Two equal rooms joined by two doors

The hard box 0 < x < 14, 0 < y < 8 has a thin hard wall at x = 7, open for 0 < y < 5 and 6 < y < 7. Bound the lowest levels of the continuum −∇².

Bounds, including those on the lowest level's shift, are rounded outwards (lower ones down, upper ones up). Gaps and the shift come from the printed numbers.

Without the wall, the first levels are 65π²/3136 = 0.2046 and 113π²/3136 = 0.355633. With the doors shut, the first is 113π²/3136 = 0.355633. At energy E, the mode sin qy with q = mπ/8 has κ = √(q² − E), and with unit value at the wall and zero at both ends, its slope drops there by D = 2κ coth 7κ.

Weinstein's method lowers the levels by relaxing ψ = 0 on the wall to the single condition ∫gψ dy = 0. Take g = 12 on (5, 5.25), 4 on (5.25, 5.75), 5 on (5.75, 6), 3 on (7, 7.25) and 1 on (7.25, 8), so that G = ∫g sin qy dy = [12 cos(5q) − 8 cos(21q/4) + cos(23q/4) − 5 cos(6q) + 3 cos(7q) − 2 cos(29q/4) − cos(8q)]/q. At E = 0.265:

m | κ | D | G | G²/D ≤
1 | 0.33285i | −0.6316 | 5.659 | −50.70
2 | 0.5932 | 1.187 | −6.083 | 31.18
3 | 1.0597 | 2.119 | 1.352 | 0.87
4 | 1.484 | 2.968 | 3.420 | 3.95
5 | 1.895 | 3.790 | −3.521 | 3.28
6 | 2.2993 | 4.599 | −0.652 | 0.10
7 | 2.7003 | 5.401 | 4.469 | 3.70
8 | 3.099 | 6.198 | −4.209 | 2.86
9 | 3.4966 | 6.993 | 0.729 | 0.08
10 | 3.893 | 7.786 | 2.051 | 0.55

The later terms add at most 3.70, for a total of at most −0.43. A negative total means that the constraint removes the one level below E, so λ₁ ≥ 0.265. From above, let ψ solve −∇²ψ = Eψ in each room. Across the doors it is piecewise linear, with 0 at the ends and 6 at 2.5, 4 at 4.5 and 1 at 6.5. Its transform is F = [17/5 sin(5q/2) + 7 sin(9q/2) − 8 sin(5q) − 2 sin(6q) + 4 sin(13q/2) − 2 sin(7q)]/q². At E = 0.272:

m | κ | D | F | F²D ≤
1 | 0.3432i | −0.7530 | 15.201 | −173.9
2 | 0.5872 | 1.175 | 9.464 | 105.3
3 | 1.0564 | 2.113 | −1.033 | 2.3
4 | 1.4817 | 2.963 | −2.546 | 19.3
5 | 1.893 | 3.786 | 1.0278 | 4.0
6 | 2.2977 | 4.595 | −0.210 | 0.3
7 | 2.699 | 5.398 | −1.263 | 8.7
8 | 3.098 | 6.196 | 1.459 | 13.2
9 | 3.4956 | 6.991 | 0.315 | 0.7
10 | 3.892 | 7.784 | −0.733 | 4.2

The later terms add at most 13.5, for a total of at most −2.4. This has the sign of ∫|∇ψ|² − Eψ², so λ₁ ≤ 0.272. With several functions of each kind the sums become matrices, whose negative eigenvalues count the levels. The first row below starts afresh, with a constant g on each piece of wall and a single hat function in each door, and later rows subdivide these, most finely near the wall's tips. Levels that the first row already fixes to within 0.05% are left out.

functions g, ψ | λ₁ | λ₃ | λ₄ | λ₅ | λ₁'s gap/shift | time
2, 2 | 0.262 to 0.286 | 0.630 to 0.648 | 0.803 to 0.819 | 0.818 to 0.841 | 27% | 0.1 s
7, 6 | 0.2654 to 0.2702 | 0.6339 to 0.6413 | 0.8073 to 0.8170 | 0.8182 to 0.8183 | 5.4% | 0.2 s
14, 14 | 0.26642 to 0.26738 | 0.6344 to 0.6356 | 0.8091 to 0.8109 | 0.8182 to 0.8183 | 1.1% | 0.2 s
31, 32 | 0.26674 to 0.26685 | 0.6346 to 0.6348 | 0.8097 to 0.8100 | 0.8182 to 0.8183 | 0.12% | 0.4 s

The shift of λ₁ from the shut room is 0.08878 to 0.08890, and the table divides by the first. This shift is also the splitting from the lowest odd state, since that ignores the doors.